The saturation field of the Hubbard model on a chain with four-rings and four sites per cell

Spin-½ electrons move on an infinite one-dimensional lattice with sites A, B, C and D in each cell. Each cell's bonds, with the far end's cell offset in brackets, are of four types:
  α: A–D, C–D
  β: B–D
  γ: A–B(1), B–C(1)
  δ: B–B(1)
Coordination numbers are 2 for A and C, 5 for B, and 3 for D.

  H = −Σ_bonds t T_ij + Σ_sites (U/2) q_i²,

with T_ij = Σ_σ (c†_iσ c_jσ + h.c.) and q_i = n_i − 1. Here t = 1 and U = 6. There is n = 1 electron per site. A field adds −ω times the total Sᶻ. What is the least ω = ω_c at which the state with all spins up is a ground state?

Bounds are rounded outwards (lower ones down, upper ones up), and Lanczos's values of Δ up. Percentages come from the printed bounds.

A lower bound on ω_c. The polarized state cannot hop, and is an eigenstate of H with energy 0 per site. If one flipped spin changes H by Δ, a dilute gas of them wins for ω < −Δ. Apply S⁻_A + 4 S⁻_B + S⁻_C − S⁻_D, summed over the cells R with phase exp(ikR) at k = π. Lanczos's recursion from this state has the diagonal elements 0, 6, 71535/11948, ≈5.9473, ≈5.8931 and squared couplings 294/19, 47792/2793, ≈12.359, ≈10.256. Numbers marked ≈ are rounded from exact fractions, which the later steps use. Two vectors give Δ = 3 − √(9 + 294/19) ≤ −1.9470, and further ones −2.4224, −2.5326 and −2.5551.
A larger basis has every configuration, up to translation, that H reaches in a few steps from a flip within one site. With 160 of them, the lowest Δ is about −1.317 at k = 0, −1.358 at π/6, −1.634 at π/3, −1.967 at π/2, −2.274 at 2π/3, −2.487 at 5π/6 and −2.563 at π. At k = π the proved bounds are:
steps | configurations | ω_c is at least
1 | 16 | 1.9515
2 | 38 | 2.4301
3 | 66 | 2.5385
4 | 96 | 2.5587
6 | 160 | 2.5631
9 | 256 | 2.5632
Going on to 352 configurations adds nothing at this precision.
The flip can also fall apart. A hole at k = π changes H by at most −0.4494, and a distant down electron at k = 0 by at most −0.4494, so ω_c ≥ 0.8988, which is no better.

An upper bound. Spread the terms of one cell of H − ωSᶻ over equivalent places in a cluster operator h, or in several (I, II, …). The whole is then a positive sum of symmetric copies of these, so if all spins up is lowest in each, it is an exact ground state. The table has the least ω for which this was proved, with each type of term's total shared equally and with the shares optimized. In equal sharing, each of several clusters counts once for every symmetric copy that it has per cell. The equivalent sites are A ~ C. Sites are named by position, so B1 is site B of cell 1.
row | sites | bonds | equal weights | optimized | excess over 2.5632 | seconds
(a) | B0 D0; A0 D0; A0 B1; B0 B1 | 1β; 1α; 1γ; 1δ | 7.441 | 4.164 | 62% | 0.2
(b) | A0 B0 D0; A0 B0 B1 | 1α 1β; 1γ 1δ | 6.215 | 3.774 | 47% | 0.2
(c) | A0 D0 B1; B0 D0 B1 | 1α 1γ; 1β 1δ | 4.869 | 3.736 | 46% | 0.2
(d) | A0 B0 D0 B1 | 1α 1β 1γ 1δ | 3.635 | 3.581 | 40% | 0.1
(e) | A0 B0 D0 B1 C1 | 1α 1β 2γ 1δ | 3.656 | 3.489 | 36% | 0.1
(f) | A0 B0 C0 D0 B1 | 2α 1β 1γ 1δ | 4.517 | 3.508 | 37% | 0.2
(g) | A0 B0 D0 B1 C1 D1 | 2α 2β 2γ 1δ | 3.403 | 3.403 | 33% | 0.3
(h) | B0 A1 B1 C1 D1 B2 | 2α 1β 2γ 2δ | 3.458 | 3.154 | 23% | 0.4
(i) | A0 B0 C0 D0 B1 C1 D1 | 3α 2β 2γ 1δ | 3.675 | 3.347 | 31% | 3
(j) | A0 B0 A1 B1 C1 D1 B2 | 2α 1β 3γ 2δ | 3.777 | 3.048 | 19% | 1

Row (a), with sites numbered from 1 as listed, has bonds β 12 in I, α 12 in II, γ 12 in III and δ 12 in IV. At ω = 4.17, take
  h on I = −T_12 − 0.119 q_1² + 3.147 q_2² − 0.76 Sᶻ_1 − 1.373 Sᶻ_2.
  h on II = −2 T_12 + 1.405 q_1² − 0.147 q_2² − 4.223 Sᶻ_1 − 2.797 Sᶻ_2.
  h on III = −2 T_12 + 4.595 q_1² − 0.152 q_2² − 4.117 Sᶻ_1 − 1.511 Sᶻ_2.
  h on IV = −T_12 + 3.271(q_1² + q_2²)/2 − 1.899(Sᶻ_1 + Sᶻ_2)/2.
All spins up has −1.0665, −3.51, −2.814 and −0.9495. With Sᶻ lower by ½, 1, 3/2, … the lowest levels exceed that by about 0.0001, 0.001, 1.33, 2.13 on I; 0.09, 0.005, 3.85, 7.02 on II; 0.002, 0.004, 3.80, 5.63 on III; 1.11, 0.001, 2.06, 1.90 on IV. So ω_c ≤ 4.17. The table's 4.164 has a separate certificate, not shown, with less rounded coefficients.

Row (b) has bonds α 13, β 23 in I and γ 13, δ 23 in II. At ω = 3.78, take
  h on I = −2 T_13 − T_23 + 1.781 q_1² − 0.094 q_2² + 3 q_3² − 3.167 Sᶻ_1 − 0.731 Sᶻ_2 − 3.78 Sᶻ_3.
  h on II = −2 T_13 − T_23 + 4.219 q_1² − 0.247 q_2² + 3.341 q_3² − 4.393 Sᶻ_1 − 1.034 Sᶻ_2 − 2.015 Sᶻ_3.
All spins up has −3.839 and −3.721. The levels exceed that by about 0.001, 0.003, 1.07, 1.62, 5.94, 7.68 on I; 0.001, 0.002, 0.93, 1.92, 6.24, 7.44 on II. So ω_c ≤ 3.78. The table's 3.774 has a separate certificate.

Row (g) has bonds α 13 56, β 23 46, γ 14 25, δ 24. At ω = 3.41, take
  h = −2(T_13 + T_56)/2 − (T_23 + T_46)/2 − 2(T_14 + T_25)/2 − T_24 + 6(q_1² + q_5²)/2 + 3(q_2² + q_4²)/2 + 3(q_3² + q_6²)/2 − 6.82(Sᶻ_1 + Sᶻ_5)/2 − 3.41(Sᶻ_2 + Sᶻ_4)/2 − 3.41(Sᶻ_3 + Sᶻ_6)/2.
All spins up has −6.82. The levels exceed that by about 0.70, 0.004, 1.58, 1.37, 2.98, 2.91, 4.84, 5.09, 8.35, 9.27, 12.38, 13.64. So ω_c ≤ 3.41. The table's 3.403 has a separate certificate.

Row (h) has bonds α 25 45, β 35, γ 14 26, δ 13 36. At ω = 3.16, take
  h = −2(T_25 + T_45)/2 − T_35 − 2(T_14 + T_26)/2 − (T_13 + T_36)/2 + 6(q_2² + q_4²)/2 + 0.851(q_1² + q_6²)/2 + 2.149 q_3² + 3 q_5² − 6.32(Sᶻ_2 + Sᶻ_4)/2 − 1.889(Sᶻ_1 + Sᶻ_6)/2 − 1.271 Sᶻ_3 − 3.16 Sᶻ_5.
All spins up has −6.32. The levels exceed that by about 0.34, 0.002, 0.47, 0.39, 1.66, 1.81, 4.14, 4.45, 7.30, 8.12, 11.52, 12.64. So ω_c ≤ 3.16. The table's 3.154 has a separate certificate.

Row (j) is best, and equal weights reach only 3.403. Result: 2.5632 ≤ ω_c ≤ 3.048. So no larger complex can lie more than 0.4848 per flip below the best of the trial states. The upper bound comes from row (j), by a separate certificate that is not shown.